¹²C in Elliott's model with Majorana exchange and pairing: Casimir bounds

¹²C is modelled as four protons and four neutrons in the p shell, a finite basis of three oscillator orbitals, outside ⁴He. In MeV,
H = −0.1 Q·Q − 0.5 M − 0.4 P,
where Q = Σ √(16π/5) r²Y₂ is Elliott's quadrupole operator within the shell (oscillator length 1), M sums the exchange of positions over all pairs, and P is isovector pairing, which has the eigenvalue 3 on one fully coherent L = S = 0 pair. Bound the ground-state energy E.

After allowing for any numerical error, bounds are rounded outwards (lower ones down, upper ones up). Gaps come from the printed numbers.

E is at least the sum of the terms' separate minima, which group theory bounds. Q·Q = 4C − 3L(L + 1) ≤ 4C, with the SU(3) Casimir C = λ² + μ² + λμ + 3λ + 3μ. The orbital symmetry is a Young diagram of 8 boxes, with at most four columns (for the four spin–isospin states). Its greatest C comes from giving its rows to orbitals (n_z, n_x, n_y) in an extreme order, with λ = Σ(n_z − n_x) and μ = Σ(n_x − n_y). For [4 4],
4·(1,0,0) + 4·(0,1,0) = (4, 4, 0), so (λ, μ) = (0, 4) and C = 28.
M is fixed by the diagram, as pairs in a row minus pairs in a column: 12 − 4 = 8.
The four diagrams are:
diagram | quanta | (λ, μ) | C | M | −0.4 C − 0.5 M
[4 4] | (4, 4, 0) | (0, 4) | 28 | 8 | −15.2
[4 3 1] | 4·(1,0,0) + 3·(0,1,0) + (0,0,1) = (4, 3, 1) | (1, 2) | 16 | 4 | −8.4
[4 2 2] | 4·(1,0,0) + 2·(0,1,0) + 2·(0,0,1) = (4, 2, 2) | (2, 0) | 10 | 2 | −5
[3 3 2] | 3·(1,0,0) + 3·(0,1,0) + 2·(0,0,1) = (3, 3, 2) | (0, 1) | 4 | 0 | −1.6

The SO(5) quasi-spin Casimir gives P = (8 − v)(10 − v)/8 + [t(t + 1) − T(T + 1)]/2, when v nucleons of isospin t are unpaired. For T ≥ 0, its greatest values are 10 at (v, t, T) = (0, 0, 0), 7 at (0, 0, 2), 7 at (2, 1, 0), 6 at (2, 1, 1) and 5 at (2, 0, 1). Together, E ≥ −15.2 − 0.4·10 = −19.2 MeV.

The density-matrix conditions DQG (⟨O†O⟩ ≥ 0 for O quadratic in the nucleon operators) and T1, T2 (⟨O†O + OO†⟩ ≥ 0 for cubic O) treat the terms together. The caps Q·Q ≤ 112, M ≤ 8 and P ≤ 10 can be added to them. Gaps to the best upper bound are shares of the quadrupole energy's cap, 11.2 MeV, and the relaxations' means are uncertified.
method | bound | gap | ⟨Q·Q⟩ | ⟨M⟩ | ⟨P⟩ | time
separate minima | ≥ −19.20 | 6.0% | – | – | – | –
DQG | ≥ −19.21 | 6.1% | 112.00 | 8.00 | 10.00 | 30 ms
DQG, caps | ≥ −19.20 | 6.0% | 112.00 | 8.00 | 10.00 | 30 ms
DQG, T1, T2 | ≥ −18.55 | 0.18% | 111.11 | 7.93 | 8.68 | 70 ms
DQG, T1, T2, caps | ≥ −18.55 | 0.18% | 111.11 | 7.93 | 8.68 | 60 ms
Hartree–Fock | ≤ −15.19 | – | 88.00 | 8.00 | 6.00 | 50 ms
diagonalization | ≤ −18.53 | – | 111.15 | 7.93 | 8.65 | 9 ms

With T1 and T2, the caps add nothing to these digits. In the best trial state, the terms fall short of their caps by 0.1·(112 − 111.15) ≈ 0.09 MeV (Q·Q), 0.5·(8 − 7.93) ≈ 0.04 MeV (M) and 0.4·(10 − 8.65) ≈ 0.54 MeV (P). In all, −18.55 ≤ E ≤ −18.53 MeV, with the lower bound from the row for DQG, T1 and T2, whose own certificate isn't printed. Any other diagram raises the separate minima by at least 6.8, and E is at most 0.67 above them, so the ground state has weight at least 1 − 0.67/6.8 ≥ 0.90 in [4 4].